The lowest [3,1]P° level of four electrons on a many-valley donor of charge 4, by projecting the repulsion

In an isotropic effective-mass model, four electrons with spin and valley labels are bound to a fixed charge Z = 4. In the continuum and in effective hartree, H = Σᵢ(pᵢ²/2 − 4/rᵢ) + Σᵢ<ⱼ 1/rᵢⱼ. The sector [3,1]P° has an orbital function of Young symmetry [3,1] (three electrons can share an orbital, but not four), L = 1 and odd parity, with multiplets at E₁ ≤ E₂ ≤ …. Enclose E₁.

Bounds and ranges are rounded outwards (lower ends down, upper ends up), with the blocks' levels rounded down. The shares kept and each step's gap come from the printed numbers.

Without repulsion the orbitals lie at −8/n², and [3,1]P° begins with 1s³2p at −26; 1s³3p at −24.889. So E₁ ≥ −26. As Z → ∞ the lowest level becomes 1s³2p. The hydrogenic Slater integrals of 1s³2p, in units of Z, are F⁰ = 5/8 for 1s²; F⁰ = 59/243, G¹ = 112/2187 for 1s2p.

For a projector P on pair functions, Cauchy–Schwarz gives 1/r₁₂ ≥ P(P r₁₂ P)⁻¹P (Bazley). With a single function this replaces ⟨1/r₁₂⟩ by 1/⟨r₁₂⟩. At Z = 4 the six pairs of 1s³2p [3,1]P° are:
pair | number | ⟨1/r₁₂⟩ | ⟨r₁₂⟩ | share kept
1s² [2]S | 3 | F⁰ = 2.500 | 0.5469 | 73%
1s2p [1,1]P° | 2 | F⁰ − G¹/3 = 0.9029 | 1.345 | 82%
1s2p [2]P° | 1 | F⁰ + G¹/3 = 1.039 | 1.277 | 75%
Summed over pairs, that keeps 7.76 of a repulsion of 10.3.

Let P cover all pairs from 1s, 2p, so that an electron outside this set feels no repulsion. Lower all omitted orbitals of each l to the first of them, written for instance ≥3p (Fox). This comparison Hamiltonian splits into blocks. The inner block, with all four in the set, has three states, starting at −18.226. The others have infinitely degenerate levels. Here are the lowest few, one for each symmetry of the core, which is named by its largest component:
1s³ [3]S + ≥3p: −18.496 − 8/9 ≥ −19.385
1s² [2]S + ≥2s, ≥3p: −14.165 − 8/4 − 8/9 ≥ −17.054
1s²2p [2,1]P° + ≥2s: −14.659 − 8/4 ≥ −16.659
1s²2p [3]P° + ≥2s: −14.600 − 8/4 ≥ −16.600
The first undercuts −18.226, so E₁ ≥ −19.385.

Next we add hydrogenic shells or compact orbitals r^(l+j) exp(−8r), j = 0, 1, …, whose one-electron levels are also replaced by lower bounds. Compact (1,1) means one s and one p in all. At each step E₁ lies above the lesser of the two block columns, and below full CI in the same orbitals, all verified in interval arithmetic. Gaps are relative to 8.583, the best CI energy's rise above −26, and times leave out the integrals and the other moves.
step | added | states | inner block's lowest level | lowest other block | CI | gap | seconds | other moves tried, and their gaps
1 | 1s, 2p | 3 | −18.226 | [3]S + ≥3p at −19.385 | −15.659 | 43% | 0.06 | –
2 | 3p–4p | 48 | −18.616 | [3]S + ≥5p at −18.802 | −16.632 | 25% | 0.03 | compact (1,1): 32%
3 | compact (1,1) | 232 | −17.999 | [3]S + ≥5p at −18.182 | −16.913 | 15% | 0.07 | 5p–6p: 23%
4 | compact (2,2,1) | 1265 | −17.692 | [3]S + ≥5p at −17.875 | −17.226 | 7.6% | 0.3 | 5p–6p: 13%
5 | compact (3,3,2,1) | 5352 | −17.570 | [3]S + ≥5p at −17.754 | −17.356 | 4.6% | 1.1 | 5p–6p: 5.7%
6 | 5p–6p | 10204 | −17.570 | [3]S + ≥7p at −17.598 | −17.358 | 2.8% | 1.7 | compact (5,4,3,2): 3.4%
7 | compact (5,4,3,2) | 29592 | −17.520 | [3]S + ≥7p at −17.549 | −17.417 | 1.5% | 4.0 | 7p: 2.5%
8 | 7p | 36918 | −17.520 | [3]S + ≥8p at −17.510 | −17.417 | 1.2% | 5.3 | –
Step 2 moves the limiting block's ≥3p to ≥5p, worth 8(1/9 − 1/25) = 0.569, and the bound, now set by [3]S + ≥5p, gains 0.583. Step 6 moves the limiting block's ≥5p to ≥7p, worth 8(1/25 − 1/49) = 0.157, and the bound, now set by [3]S + ≥7p, gains 0.156. Thus −17.520 ≤ E₁ ≤ −17.417, from step 8.

These diagnostics are uncertified, and use unrounded values. The last CI state's repulsion of 6.71 comes mainly from the pair symmetries below. The fourth column is the share that the projection misses in each step's own CI state. The last is how far the lowest inner level, whichever state that then is, falls if this symmetry's repulsion is dropped.
symmetry | pairs | repulsion | missed at steps 1–8 | fall
[2]S | 2.99 | 5.92 | 27%, 26%, 6.5%, 2.7%, 1.8%, 1.8%, 1.4%, 1.4% | 6.61
[1,1]P° | 2.00 | 0.516 | 18%, 1.1%, 1.0%, 1.1%, 1.0%, 0.92%, 0.83%, 0.83% | 0.984
[2]P° | 1.00 | 0.274 | 25%, 1.4%, 1.7%, 1.4%, 1.2%, 1.1%, 0.99%, 0.99% | 0.447
In all 0.089 is missed, 92% of it in [2]S pairs, against a last gap of 0.103. Traces aside, the CI state (in brackets, the inner block's) has 2.993 (2.994) s and 1.006 (1.006) p electrons, and in unscreened orbitals it includes 51% (53%) 1s³3p, 26% (22%) 1s³4p and 11% (13%) 1s³2p.

The [3,1]P° continuum starts at the lowest [3]S level of three electrons, which a separate calculation puts in [−17.30, −17.29]. So E₁ is bound by 0.11 to 0.23. With the inner block's next level in place of its lowest, the best step gives only E₂ ≥ −17.510, which proves no gap above E₁.

Beyond first order, Δ = E₁ + (13/8)Z² − 2.58632Z lies in [−1.866, −1.762]. Projection and CI at other charges give:
Z = 6 (1s, 2p–4p, 3d–4d + 14 compact): E₁ in [−44.893, −44.709], Δ in [−1.911, −1.726]
Z = 10 (1s, 2p–3p + 25 compact): E₁ in [−138.595, −138.332], Δ in [−1.959, −1.695]